Density-matrix bounds for H₂CBH as C–B–H1 bends, (6e, 7o)

The model geometry is planar C2v, with these bond lengths in Å: B–C 1.39; B–H1 1.19; C–H2, C–H3 1.09. Angles: C–B–H1 180°, H2–C–B 122°. From there the angle C–B–H1 is set to θ = 90°, 105°, 120°, 135°, 150°, 165° and 180°, the two arms turning rigidly in the molecular plane, so that the dihedral H2–C–B–H1 is 0°. At each point H is the Coulomb Hamiltonian of 6 electrons in the 7 natural orbitals of a ¹A′ CASSCF/cc-pVDZ solution, with 4 inner orbitals (4 a′) kept full. This finite model is defined by its integrals in double precision, and its lower bounds say nothing about the continuum.

Orbitals at 165° (Cs labels; main atomic weights; outer means beyond the valence shells):
1 (a′): σ(B–C); C 2p 42%, B 2s 26%, B 2p 16%
2 (a′): σ(B–H1); H1 1s 47%, B 2p 32%
3 (a″): π(B–C); C 2p 56%, B 2p 44%
4 (a″): π*(B–C); B 2p 55%, C 2p 44%
5 (a′): σ*(B–C, B–H1); B 2s 52%, H1 1s 27%
6 (a′): σ*(B–C, B–H1); B 2p 46%, H1 1s 21%
7 (a′): partly outer

E(θ) is H's lowest singlet eigenvalue, in millihartree (mEh) from −64.223 hartree. The correlation energy will mean its depth below the restricted Hartree–Fock solution of H that is reached from Φ, the closed-shell determinant of these orbitals with most weight in that state. How do the lower bounds hold up along this path, and do MP2 or coupled cluster fall below them?

Energy bounds are rounded outwards (lower ones down, upper ones up), and MP2, CCSD and CCSD(T) energies towards E. The bounds' gaps, and the percentages that follow, come from the printed numbers.

⟨H⟩ is linear in the one- and two-electron density matrices (the moments), so its minimum under conditions that every state obeys is a lower bound, here certified in interval arithmetic. The minimizing moments are called the optimum. With annihilators a, occupations n = a†a and their total N, ⟨B†B⟩ ≥ 0 for any linear combination B of monomials aa (D), a†a† (Q) or a†a (G). For aaa (T1) or a†aa (T2), the three-electron terms cancel in ⟨B†B + BB†⟩ ≥ 0. The moments are spin-invariant, and obey the sum rules ⟨X(N − 6)⟩ = ⟨XS_z⟩ = 0 for X = 1 or a†a.

Full CI gives the trial state Ψ (¹A′), which is numerically exact, so the gaps below are the lower bounds' own slack.
θ | natural occupations | weight of Φ | correlation energy | E ≤
90° | 1.98 1.94 1.93 0.07 0.05 0.02 0.01 | 0.93 | 83.3 | 48.830
105° | 1.98 1.95 1.93 0.07 0.04 0.02 0.01 | 0.93 | 79.0 | 7.434
120° | 1.98 1.96 1.93 0.07 0.03 0.02 0.01 | 0.94 | 75.6 | −23.361
135° | 1.98 1.97 1.93 0.07 0.03 0.02 0.01 | 0.94 | 73.0 | −45.750
150° | 1.98 1.97 1.93 0.07 0.03 0.01 0.01 | 0.94 | 71.3 | −61.159
165° | 1.98 1.97 1.93 0.07 0.02 0.01 0.01 | 0.95 | 70.3 | −70.237
180° | 1.98 1.97 1.93 0.07 0.02 0.01 0.01 | 0.95 | 70.0 | −73.240

Lower bounds, with each gap as a share of the correlation energy:
θ | DQ | DQG | DQG+T1 | DQG+T1+T2
90° | −159 (249%) | 41.60 (8.7%) | 46.18 (3.2%) | 48.573 (0.31%)
105° | −172.2 (227%) | 0.59 (8.7%) | 5.12 (2.9%) | 7.229 (0.26%)
120° | −182.3 (210%) | −30.18 (9.0%) | −25.50 (2.8%) | −23.527 (0.22%)
135° | −188.5 (196%) | −52.73 (9.6%) | −47.82 (2.8%) | −45.892 (0.19%)
150° | −192.9 (185%) | −68.19 (9.9%) | −63.19 (2.8%) | −61.286 (0.18%)
165° | −196.2 (179%) | −77.18 (9.9%) | −72.217 (2.8%) | −70.356 (0.17%)
180° | −197.4 (177%) | −80.12 (9.8%) | −75.200 (2.8%) | −73.358 (0.17%)
mean seconds | 0.05 | 0.09 | 0.2 | 1.3

Next is the DQG optimum, uncertified. An eigenvalue is the least value of a condition's mean square over B with coefficients of norm 1 (– if above −10⁻⁵).
θ | DQG gap | largest difference from Ψ's occupations | T1 eigenvalue | T2 eigenvalue | gap closed by T1
90° | 7.23 | 0.014 | −0.0070 | −0.010 | 63%
105° | 6.844 | 0.012 | −0.0066 | −0.0099 | 66%
120° | 6.819 | 0.011 | −0.0062 | −0.0096 | 69%
135° | 6.98 | 0.010 | −0.0056 | −0.0088 | 70%
150° | 7.031 | 0.0095 | −0.0050 | −0.0080 | 71%
165° | 6.943 | 0.0091 | −0.0046 | −0.0076 | 71%
180° | 6.88 | 0.0090 | −0.0045 | −0.0075 | 72%

At 90°, where the DQG gap is largest in mEh, Ψ has the leading weights |2220000⟩ 0.926, |2202000⟩ 0.025, |2020200⟩ 0.021 (digits are occupations of that point's natural orbitals, in order). The DQG optimum violates T2, for example on orbitals 2 [σ(B–H1)], 3 [π(B–C)], 4 [π*(B–C)] and 5 [σ*(B–H1)]. Take B₁ = a†₂↓a₅↓a₃↑ and B₂ = a†₂↓a₄↓a₂↑ (braces are anticommutators).
rounded mean of | Ψ | DQG
{B₁†, B₁} = (1−n₂↓)n₃↑n₅↓ + n₂↓(1−n₃↑)(1−n₅↓) = n₂↓ − n₂↓n₃↑ − n₂↓n₅↓ + n₃↑n₅↓ | 0.054 | 0.052
{B₂†, B₂} = n₂↑(1−n₂↓)n₄↓ + (1−n₂↑)n₂↓(1−n₄↓) | 0.003 | 0.001
{B₁†, B₂} = [(1−n₂↓) + n₂↓]a†₃↑a†₅↓a₄↓a₂↑ = a†₃↑a†₅↓a₄↓a₂↑ | −0.009 | −0.016
In the last column the cross term's size exceeds the Cauchy–Schwarz limit √(0.052×0.001) = 0.007. For B = B₁ + 3B₂, ⟨B†B + BB†⟩ = 0.052 + 9×0.001 − 6×0.016 = −0.035, against 0.027 in Ψ. Alone, this 2×2 block gives E ≥ 41.75, closing 2.1% of the gap.

That optimum also violates T1, for example on orbitals 1 [σ(B–C)], 2 [σ(B–H1)], 5 [σ*(B–H1)] and 6 [σ*(B–C)]. Take B₁ = a₆↑a₅↓a₁↑ and B₂ = a₆↑a₅↓a₂↑.
rounded mean of | Ψ | DQG
{B₁†, B₁} = n₁↑n₅↓n₆↑ + (1−n₁↑)(1−n₅↓)(1−n₆↑) = 1 − n₁↑ − n₅↓ − n₆↑ + n₁↑n₅↓ + n₁↑n₆↑ + n₅↓n₆↑ | 0.0028 | 0.0020
{B₂†, B₂} = n₂↑n₅↓n₆↑ + (1−n₂↑)(1−n₅↓)(1−n₆↑) | 0.0055 | 0.0015
{B₁†, B₂} = [n₅↓n₆↑ − (1−n₅↓)(1−n₆↑)]a†₁↑a₂↑ = −(1 − n₅↓ − n₆↑)a†₁↑a₂↑ | −0.0016 | −0.0033
In the last column the cross term's size exceeds the Cauchy–Schwarz limit √(0.0020×0.0015) = 0.0017. For B = B₁ + B₂, ⟨B†B + BB†⟩ = 0.0020 + 0.0015 − 2×0.0033 = −0.0031, against 0.0051 in Ψ. Alone, this 2×2 block gives E ≥ 41.64, closing 0.6% of the gap.

At 165°, Ψ has the leading weights |2220000⟩ 0.945, |2202000⟩ 0.026, |1211100⟩ 0.0072. The DQG optimum violates T2, for example on orbitals 2 [σ(B–H1)], 3 [π(B–C)], 4 [π*(B–C)] and 5 [σ*(B–C, B–H1)]. Take B₁ = a†₂↓a₅↓a₃↑ and B₂ = a†₂↓a₄↓a₂↑.
rounded mean of | Ψ | DQG
{B₁†, B₁} = (1−n₂↓)n₃↑n₅↓ + n₂↓(1−n₃↑)(1−n₅↓) = n₂↓ − n₂↓n₃↑ − n₂↓n₅↓ + n₃↑n₅↓ | 0.0347 | 0.0340
{B₂†, B₂} = n₂↑(1−n₂↓)n₄↓ + (1−n₂↑)n₂↓(1−n₄↓) | 0.0017 | 0.0006
{B₁†, B₂} = [(1−n₂↓) + n₂↓]a†₃↑a†₅↓a₄↓a₂↑ = a†₃↑a†₅↓a₄↓a₂↑ | −0.0042 | −0.0088
In the last column the cross term's size exceeds the Cauchy–Schwarz limit √(0.0340×0.0006) = 0.0045. For B = B₁ + 3B₂, ⟨B†B + BB†⟩ = 0.0340 + 9×0.0006 − 6×0.0088 = −0.0134, against 0.0248 in Ψ. Alone, this 2×2 block gives E ≥ −77.02, closing 2.3% of the gap.

That optimum also violates T1, for example on orbitals 1 [σ(B–C)], 2 [σ(B–H1)], 3 [π(B–C)] and 4 [π*(B–C)]. Take B₁ = a₄↑a₃↑a₂↑ and B₂ = a₄↑a₃↑a₁↑.
rounded mean of | Ψ | DQG
{B₁†, B₁} = n₂↑n₃↑n₄↑ + (1−n₂↑)(1−n₃↑)(1−n₄↑) = 1 − n₂↑ − n₃↑ − n₄↑ + n₂↑n₃↑ + n₂↑n₄↑ + n₃↑n₄↑ | 0.0012 | 0.0015
{B₂†, B₂} = n₁↑n₃↑n₄↑ + (1−n₁↑)(1−n₃↑)(1−n₄↑) | 0.0006 | 0.0002
{B₁†, B₂} = [n₃↑n₄↑ − (1−n₃↑)(1−n₄↑)]a†₂↑a₁↑ = −(1 − n₃↑ − n₄↑)a†₂↑a₁↑ | −0.0006 | −0.0022
In the last column the cross term's size exceeds the Cauchy–Schwarz limit √(0.0015×0.0002) = 0.0005. For B = B₁ + B₂, ⟨B†B + BB†⟩ = 0.0015 + 0.0002 − 2×0.0022 = −0.0027, against 0.0006 in Ψ. Alone, this 2×2 block gives E ≥ −77.04, closing 2.0% of the gap.

At 180°, Ψ has the leading weights |2220000⟩ 0.946, |2202000⟩ 0.026, |1211100⟩ 0.0074. The DQG optimum violates T2, for example on orbitals 2 [σ(B–H1)], 3 [π(B–C)], 4 [π*(B–C)] and 5 [σ*(B–C, B–H1)]. Take B₁ = a†₂↓a₅↓a₃↑ and B₂ = a†₂↓a₄↓a₂↑.
rounded mean of | Ψ | DQG
{B₁†, B₁} = (1−n₂↓)n₃↑n₅↓ + n₂↓(1−n₃↑)(1−n₅↓) = n₂↓ − n₂↓n₃↑ − n₂↓n₅↓ + n₃↑n₅↓ | 0.0342 | 0.0334
{B₂†, B₂} = n₂↑(1−n₂↓)n₄↓ + (1−n₂↑)n₂↓(1−n₄↓) | 0.0017 | 0.0006
{B₁†, B₂} = [(1−n₂↓) + n₂↓]a†₃↑a†₅↓a₄↓a₂↑ = a†₃↑a†₅↓a₄↓a₂↑ | −0.0042 | −0.0086
In the last column the cross term's size exceeds the Cauchy–Schwarz limit √(0.0334×0.0006) = 0.0045. For B = B₁ + 3B₂, ⟨B†B + BB†⟩ = 0.0334 + 9×0.0006 − 6×0.0086 = −0.0128, against 0.0243 in Ψ. Alone, this 2×2 block, the better of two tried, gives E ≥ −79.96, closing 2.3% of the gap.

MP2, CCSD (iterated from the CISD amplitudes) and CCSD(T) are floating-point values for the same H, on the restricted Hartree–Fock solution that Φ relaxes to.
θ | HOMO–LUMO gap (hartree) | MP2 | CCSD | CCSD(T)
90° | 0.57 | 73.1 | 49.22 | 49.04
105° | 0.61 | 30.3 | 7.78 | 7.627
120° | 0.62 | −1.6 | −23.05 | −23.186
135° | 0.62 | −24.8 | −45.47 | −45.592
150° | 0.62 | −40.8 | −60.89 | −61.012
165° | 0.62 | −50.2 | −69.98 | −70.096
180° | 0.62 | −53.3 | −72.98 | −73.100
All the values shown lie above the upper bounds, and so above E.

One point's lower bound and another's upper bound enclose E(90°) − E(180°), which the trial energies put at 122.07.
conditions | at least | at most | width over that
DQG | 41.60 − (−73.240) = 114.84 | 48.830 − (−80.12) = 128.95 | 12%
DQG+T1 | 46.18 − (−73.240) = 119.42 | 48.830 − (−75.200) = 124.03 | 3.8%
DQG+T1+T2 | 48.573 − (−73.240) = 121.813 | 48.830 − (−73.358) = 122.188 | 0.31%
DQG+T1 proves that 180° is the lowest of these points in this orbital space, whereas DQG cannot rule out 165°.